Lattice gas on a chain with the infinite-range repulsion 36/r², altered at short range

Each site of an infinite chain holds at most one classical particle, and every pair at distance r costs V(r) = 36/r², except that V(3) = 2 and V(4) = 4. Bound the least energy per site, E₀, over all configurations of density θ = 2/9, 4/11, 2/5 or 4/9.

Bounds, including those on the terms of a sum, are rounded outwards (lower ones down, upper ones up) after allowing for numerical error, so even a round value can move by one in the last place. Gaps come from the printed bounds.

Number the particles along the chain. The distance from one to its k-th successor is an integer with mean k/θ. If a potential U is convex, Jensen's inequality says that it costs least when that distance takes only the two nearest integers. Summing over k gives Hubbard's lower bound.

Here V = 36, 9, 2, 4, 36/25, 1, … is not convex, as its second difference is −114/25 at r = 4. The greatest convex U below V differs from it in U(4) = 5/3 and U(5) = 4/3.

Another bound treats distances below R exactly, by a linear program over the frequencies of R-site windows. The positive tail can be dropped, or kept as a convex potential by extending it linearly inwards. For R = 5 the extension is 16/5, 69/25, 58/25 and 47/25 at r = 1, 2, 3 and 4, which leaves 164/5, 156/25, −8/25 and 53/25 for the windows. Hubbard's bound on the convex part is then added to theirs.

At θ = 2/9, k = 1 to 2 cost at least (U(4) + U(5))/2 = 1.5 and U(9) ≥ 0.44444 per particle. Each further 2 in k adds 9 to the distances, and all those terms add at least 0.70307. The sum, times θ, gives E₀ ≥ 0.58833. The most even pattern, 100010000 repeated, has E ≤ 0.85945. Repeating 100100000 does better, with E ≤ 0.59010. So Hubbard's bound leaves a gap of 0.30% of that energy. The table gives the lower bounds from windows, with their gaps.

R | tail dropped | tail kept
5 | 0.11111 (81%) | 0.55278 (6.3%)
6 | 0.22222 (62%) | 0.58833 (0.30%)
8 | 0.32888 (44%) | 0.58833 (0.30%)
10 | 0.39455 (33%) | 0.58833 (0.30%)

So 0.58833 ≤ E₀ ≤ 0.59010.

At θ = 4/11, k = 1 to 4 cost at least (U(2) + 3U(3))/4 = 3.75, (U(5) + U(6))/2 ≥ 1.16666, (3U(8) + U(9))/4 ≥ 0.53298 and U(11) ≥ 0.29752 per particle. Each further 4 in k adds 11 to the distances, and all those terms add at least 1.05485. The sum, times θ, gives E₀ ≥ 2.4734. The most even pattern, 10100100100 repeated, has E ≤ 2.4929. No period of up to 18 sites does better. So Hubbard's bound leaves a gap of 0.78%.

R | tail dropped | tail kept
5 | 1.3636 (45%) | 2.4928 (0.0040%)
6 | 1.6254 (35%) | 2.4928 (0.0040%)
8 | 1.8072 (28%) | 2.4928 (0.0040%)
10 | 2.0010 (20%) | 2.4928 (0.0040%)

So 2.4928 ≤ E₀ ≤ 2.4929, which meet to within rounding.

At θ = 2/5, k = 1 to 2 cost at least (U(2) + U(3))/2 = 5.5 and U(5) ≥ 1.3333 per particle. Each further 2 in k adds 5 to the distances, and all those terms add at least 2.2850. The sum, times θ, gives E₀ ≥ 3.6473. The most even pattern, 10100 repeated, has E ≤ 3.6901. No period of up to 18 sites does better. So Hubbard's bound leaves a gap of 1.2%.

R | tail dropped | tail kept
5 | 2.2000 (40%) | 3.6900 (0.0027%)
6 | 2.7759 (25%) | 3.6900 (0.0027%)
8 | 2.9229 (21%) | 3.6900 (0.0027%)
10 | 3.0354 (18%) | 3.6900 (0.0027%)

So 3.6900 ≤ E₀ ≤ 3.6901, which meet to within rounding.

At θ = 4/9, k = 1 to 4 cost at least (3U(2) + U(3))/4 = 7.25, (U(4) + U(5))/2 = 1.5, (U(6) + 3U(7))/4 ≥ 0.8010 and U(9) ≥ 0.4444 per particle. Each further 4 in k adds 9 to the distances, and all those terms add at least 1.5766. The sum, times θ, gives E₀ ≥ 5.1431. The most even pattern, 101010100 repeated, has E ≤ 5.6854. No period of up to 18 sites does better. So Hubbard's bound leaves a gap of 9.5%.

R | tail dropped | tail kept
5 | 4.1111 (28%) | 5.6853 (0.0018%)
6 | 4.4311 (22%) | 5.6853 (0.0018%)
8 | 4.7349 (17%) | 5.6853 (0.0018%)
10 | 4.9224 (13%) | 5.6853 (0.0018%)

So 5.6853 ≤ E₀ ≤ 5.6854, which meet to within rounding.

The linear programs took 0.6 s.